A Delsarte–Yudin test of the harmonic frame {0, 1, 2, 4, 7} modulo 12 as a ground state of 1/r² on ℂP⁴

N = 12 pure states of a system with 5 levels act as classical particles. Unit vectors x and y have the distance r = √(1 − |⟨x,y⟩|²). The energy E sums 1/r² over all 66 pairs, and E₀ is its minimum. The candidate is the states with amplitudes ω^(ja)/√5, where ω = exp(2πi/12), a runs over 0, 1, 2, 4, 7, and j = 0, …, 11.

Bounds are rounded outwards (lower ones down, upper ones up). Unlike other decimals, differences from a bound (also as percentages) use its printed value.

Among the a, the differences 1, 2, …, 6 modulo 12 occur 2, 2, 2, 1, 2, 2 times. So |Σ ω^(ja)|² = 4, 4, 1, 4, 4, 1 for j = 1, …, 6, and dividing by 25 gives the squared overlaps.

With t = |⟨x,y⟩|², a pair has f(t) = 1/(1 − t). The zonal polynomials of ℂP⁴ are P₁ = (5t − 1)/4, P₂ = (21t² − 12t + 1)/10, P₃ = (84t³ − 84t² + 21t − 1)/20, … Decimals are calculated from unrounded values, and then rounded.
t | partners n | f | P₁ | P₂ | P₃
1/25 | 3 | 25/24 | −1/5 | 173/3125 | −1129/78125
4/25 | 8 | 25/21 | −1/20 | −239/6250 | 8651/312500
So E/N = ½ Σ n f = 2125/336. The candidate's structure factors S_k = 1 + Σ n P_k are S₁ = 0, S₂ = 2688/3125, S₃ = 18408/15625, so it's a 1-design. Any configuration's S_k are sums of squares, and for h = Σ c_k P_k,
2E/N = 12c₀ − h(1) + Σ n (f − h) + Σ_(k≥1) c_k S_k.
A bound needs h ≤ f and c₁, c₂, … ≥ 0.

Interpolating f at its own 1/25, 1/25, 4/25, 4/25 gives Newton coefficients 25/24, 625/576, 15625/12096, 390625/254016, and h = 580625/444528 + (320125/197568) P₁ + (390625/333396) P₂ + 0.366142 P₃. It proves E₀/N ≥ 5.6048, and misses the candidate by (c₂S₂ + c₃S₃)/2 ≈ 0.720.

With S₁ = 0 the 11 partners have the mean t = 7/55, so Jensen's inequality suggests a tangent there. At t = 7/55, f = 55/48 and f′ = 3025/2304, so the tangent is h = 715/576 + (605/576) P₁. The slack f − h = (3025/2304)(t − 7/55)²/(1 − t) is nonnegative on [0, 1). Hence E₀/N ≥ (12c₀ − h(1))/2 = (12 × 715/576 − 55/24)/2, and
6.3020 ≤ E₀/N ≤ 6.3245.

These bounds differ by 0.0225, which is 2.2% of the 1.01 saved over random positions. Of the slack, 70.0% comes from t = 1/25 and 30.0% from t = 4/25. The candidate is not a ground state: numerical descent reaches a verified E/N ≤ 6.3026, which is below the candidate's E/N by 0.0218, or 97% of the gap. So 6.3020 ≤ E₀/N ≤ 6.3026.